The 2pπ level of OH⁸⁺ at R = 0.8 bohr

An electron in ℝ³ has H = −½Δ − 8/r_A − 1/r_B in atomic units, with A and B fixed 0.8 apart. In ξ = (r_A+r_B)/0.8 and η = (r_B−r_A)/0.8, 2pπ has axial angular momentum m = 1, no node in ξ and no node in η. We enclose the 2pπ eigenvalue E.

Bounds are rounded outwards (lower ones down, upper ones up). Gaps and percentages come from the printed numbers, unless stated otherwise.

At R = 0 the level is the 2p state of charge 9, at −81/8. At large R, 2pπ becomes A's n = 2 parabolic state with n₁ = 0, n₂ = 0, at −8.

With E = −(25/8)p², 2r_Ar_B(H−E) splits into
X = −∂(ξ²−1)∂ + 1/(ξ²−1) + p²(ξ²−1) − 7.2ξ on ξ > 1 and Y = −∂(1−η²)∂ + 1/(1−η²) + p²(1−η²) − 5.6η on |η| < 1.
Let α be X's lowest eigenvalue, and β Y's lowest. Both grow with p, and they cancel at the p of 2pπ. So any p and λ with α ≥ λ ≥ −β prove E ≥ −(25/8)p², and the reverse inequalities prove the reverse.

For a lower bound take p = 1.72 and λ = −2.55, and put ν = 7.2/2p = 90/43 and x = 3.44(ξ−1). Expand in Laguerre functions, f = √x e^(−x/2) Σ cₖLₖ⁽¹⁾(x), whose squared norms go as the binomials C(k+1,1). X is the diagonal 6.88(k+1) − ν(ν−1) − 7.2, plus D†D with D = x d/dx + x/2 − 47/43, minus 1.72/(x+6.88). D†D is a sum of squares that link neighbouring k. The last term is −1/4 plus more squares, since f²x/(x+6.88) is the minimum of (f−d)² + xd²/6.88 over a second series d with coefficients dₖ. Dropping the squares that reach k ≥ 2 can only lower X + 2.55. It leaves a diagonal tail ≥ 13.4 and this form, exact in the proof and rounded here:
−0.3077c₀² + 13.14c₁² + (0.5930c₀ + 2c₁)² + 0.25(c₀ − d₀)² + 0.5(c₁ − d₁)² + 0.07267(d₀ − d₁)².
Gaussian elimination, here and below on the exact form, gives the pivots 0.323 (d₀), 0.100 (c₀), 0.525 (d₁), 3.56 (c₁). Each negative one counts an eigenvalue under λ, and with no negative pivot, α ≥ −2.55.

On series Σ (2l+1)uₗPₗ⁽¹⁾(η) of associated Legendre functions, Y − 2.55 has the form Σ C(l+1,2)[(2l+1)(l²+l−8.15)uₗ² + 5.6(l+2)(uₗ−uₗ₊₁)² + 2.9584(l+2)(l+3)(uₗ−uₗ₊₂)²/(2l+3)]. Dropping the squares that reach l ≥ 5 leaves a tail ≥ 21.85 and this symmetric 4×4 band matrix:
l | diagonal | to l+1 | to l+2 | pivot
1 | 5.450 | −16.8 | −7.100 | 5.45
2 | 77.11 | −67.2 | −25.36 | 25.3
3 | 404.0 | −168 | – | 81.3
4 | 1260 | – | – | 421
With no negative pivot, β ≥ 2.55 and E ≥ −(25/8)(1.72)² ≥ −9.25.

For an upper bound keep every square, but set the coefficients with k ≥ 2 or l ≥ 5 to zero, which can only raise α and β. At p = 1.7, λ = −2.65 and ν = 36/17, X + 2.65 gives
−0.3668c₀² + 12.87c₁² + (0.6176c₀ + 2c₁)² + 2(−0.3824c₁)² + 0.25(c₀ − d₀)² + 0.5(c₁ − d₁)² + 0.07353(d₀ − d₁)² + 0.2206d₁²,
which is about −0.79 at (d₀, c₀, d₁, c₁) = (8, 11, 0, −1), so α < −2.65. Y − 2.65 gives Σ C(l+1,2)[(2l+1)(l²+l−8.25)uₗ² + 5.6(l+2)(uₗ−uₗ₊₁)² + 2.89(l+2)(l+3)(uₗ−uₗ₊₂)²/(2l+3)], which is about −1544 at (u₁, u₂, u₃, u₄) = (100, 28, 6, 1). So β < 2.65 and E < −9.03.

Keeping N Laguerre and L Legendre terms, and tuning p, gives these bounds on E. The spreads are the distances between the two bounds on α, and on β, at the true p.
N | L | α spread | β spread | lower | upper | gap/(−E) | time
0 | 0 | – | – | −25.4 | none | – | 7 ms
2 | 2 | 0.002 | 4 | −16.2 | −8.6 | 84% | 10 ms
2 | 4 | 0.002 | 0.07 | −9.180 | −9.091 | 0.98% | 7 ms
2 | 6 | 0.002 | 0.0001 | −9.0960 | −9.0939 | 0.023% | 6 ms
3 | 6 | 4×10⁻⁵ | 0.0001 | −9.09457 | −9.09437 | 0.0022% | 7 ms
4 | 8 | 2×10⁻⁶ | 4×10⁻⁸ | −9.0943970 | −9.0943941 | 3.2×10⁻⁵% | 7 ms
5 | 8 | 2×10⁻⁷ | 4×10⁻⁸ | −9.09439517 | −9.09439490 | 3.0×10⁻⁶% | 7 ms
The first row, with no squares, solves 4p + 3.6/p − 12.96/p² = 11.05. With long cuts but one whole group of squares omitted, the bound is −14.4 without 5.6(1−η) (58% too low), −12.8 without p²(1−η²) (41% too low), −9.41 without D†D (3.5% too low) and −9.163 without the differences of the dₖ (0.75% too low).

Uncertified, the eigenfunctions of X and Y for 2pπ have ⟨ξ⟩ = 1.670, ⟨ξ²⟩ = 3.005, ⟨η⟩ = 0.489 and ⟨η²⟩ = 0.351. So ⟨1/r_A⟩ = (5/2)(1.670 + 0.489)/(3.005 − 0.351) = 2.03, ⟨1/r_B⟩ = (5/2)(1.670 − 0.489)/(3.005 − 0.351) = 1.11. Their unrounded values give ⟨−½Δ⟩ = 8.28 and, by the virial theorem, dE/dR = 1.0.

Stretching OH⁸⁺ in 2pπ, cuts that reach a gap of 0.01% before rounding give:
R | p | N | L | E
0.4 | 0.88 | 3 | 5 | [−9.6264, −9.6257]
0.8 | 1.7 | 3 | 6 | [−9.0946, −9.0943]
1.2 | 2.5 | 2 | 7 | [−8.7862, −8.7853]
2 | 4.1 | 2 | 9 | [−8.4896, −8.4893]
3 | 6.1 | 2 | 10 | [−8.3305, −8.3300]
6 | 12 | 2 | 14 | [−8.1665, −8.1662]